Anticommutation bounds for the Kitaev–Heisenberg model on a 6-site fragment of the triangular lattice

With Pauli matrices X, Y, Z on 6 sites, H is the sum of
−4XᵢXⱼ − YᵢYⱼ − ZᵢZⱼ on i–j = 2–3, 4–5
−XᵢXⱼ − 4YᵢYⱼ − ZᵢZⱼ on i–j = 1–2, 3–5, 4–6
−XᵢXⱼ − YᵢYⱼ − 4ZᵢZⱼ on i–j = 3–4, 5–6
Bound its lowest eigenvalue E₀.

Bounds, including those on the stars' eigenvalues, are rounded outwards (lower ones down, upper ones up). Percentages come from the printed bounds.

The 21 terms alone give E₀ ≥ −7×4 − 14×1 = −42. If strings P anticommute in pairs, (Σ cP)² = Σ c². Split H into such groups, and add up their minima:
  −4X₂X₃ − 4Y₃Y₅ − 4Z₃Z₄ ≥ −√48
  −Y₂Y₃ − Z₃Z₅ − X₃X₄ ≥ −√3
  −Z₂Z₃ − 4Y₁Y₂ ≥ −√17
  −4X₄X₅ − 4Y₄Y₆ − 4Z₅Z₆ ≥ −√48
  −Y₄Y₅ − Z₄Z₆ − X₅X₆ ≥ −√3
  −Z₄Z₅ − X₃X₅ − Y₃Y₄ ≥ −√3
  −X₁X₂ ≥ −1
  −Z₁Z₂ ≥ −1
  −X₄X₆ − Y₅Y₆ ≥ −√2
So E₀ ≥ −2×√48 − 3×√3 − √17 − 2×1 − √2 ≥ −26.590.

Halving some terms between two groups does better:
  −2X₂X₃ − 4Y₁Y₂ ≥ −√20
  −2X₂X₃ − 4Y₃Y₅ − 4Z₃Z₄ ≥ −6
  −0.5Y₂Y₃ − Z₁Z₂ ≥ −√1.25
  −0.5Y₂Y₃ − Z₃Z₅ − X₃X₄ ≥ −1.5
  −0.5Z₂Z₃ − X₁X₂ ≥ −√1.25
  −0.5Z₂Z₃ − X₃X₅ − Y₃Y₄ ≥ −1.5
  −4X₄X₅ − 4Y₄Y₆ − 4Z₅Z₆ ≥ −√48
  −Y₄Y₅ − Z₄Z₆ − X₅X₆ ≥ −√3
  −Z₄Z₅ − X₄X₆ − Y₅Y₆ ≥ −√3
So E₀ ≥ −√20 − 6 − 2×√1.25 − 2×1.5 − √48 − 2×√3 ≥ −26.101.

Or split H into stars, each with half of each of one site's bonds. Their lowest eigenvalues are at least −2.001 for {1}, −3.071 for {2,6} and −3.916 for {3,4,5}, so E₀ ≥ −19.891.

From above, take a stabilizer state with Y₂Y₃ = Y₄Y₅ = Y₁Y₂ = Y₃Y₅ = Y₄Y₆ = +1. Then Y₃Y₄ = Y₄Y₅·Y₃Y₅ = +1 and Y₅Y₆ = Y₄Y₅·Y₄Y₆ = +1. The other 14 terms average 0, as each anticommutes with one of these (X₂X₃ with Y₁Y₂, Z₂Z₃ with Y₁Y₂, X₄X₅ with Y₃Y₅, Z₄Z₅ with Y₃Y₅, X₁X₂ with Y₂Y₃, Z₁Z₂ with Y₂Y₃, X₃X₅ with Y₂Y₃, Z₃Z₅ with Y₂Y₃, …). So E₀ ≤ −3×4 − 4×1 = −16.

Diagonalization certifies −18.14297 ≤ E₀ ≤ −18.14296. Relative to that upper bound, the groups are 44% off, the stars 9.6% and the stabilizer state 12%. A moment bound minimizes ⟨H⟩ requiring only ⟨O†O⟩ ≥ 0, for O in the span of 1 and:
  the 18 single Paulis (45 moments after symmetry): no gain over −42
  the 21 terms, knowing only which anticommute (Lovász): E₀ ≥ −25.917, 43% off
  the terms, with their true products (120 moments): E₀ ≥ −18.620, 2.6% off
  + all strings on a site or bond (234 moments): E₀ ≥ −18.302, 0.88% off
  + products of touching terms (375 moments, 0.2 s): E₀ ≥ −18.14297, <0.001% off
  + products of any two terms (513 moments, 1 s): E₀ ≥ −18.14297, <0.001% off

Uncertified means of each type of term:
term | Lovász | last relaxation | a ground state
XX on 2–3, 4–5 | 0.463 | 0.211 | 0.211
YY on 2–3, 4–5 | 0.463 | 0.530 | 0.530
ZZ on 2–3, 4–5 | 0.463 | 0.112 | 0.112
XX on 1–2, 3–5, 4–6 | 0.713 | −0.024 | −0.024
YY on 1–2, 3–5, 4–6 | 0.713 | 0.802 | 0.802
ZZ on 1–2, 3–5, 4–6 | 0.713 | 0.104 | 0.104
XX on 3–4, 5–6 | 0.627 | −0.523 | −0.523
YY on 3–4, 5–6 | 0.627 | 0.773 | 0.773
ZZ on 3–4, 5–6 | 0.627 | 0.603 | 0.603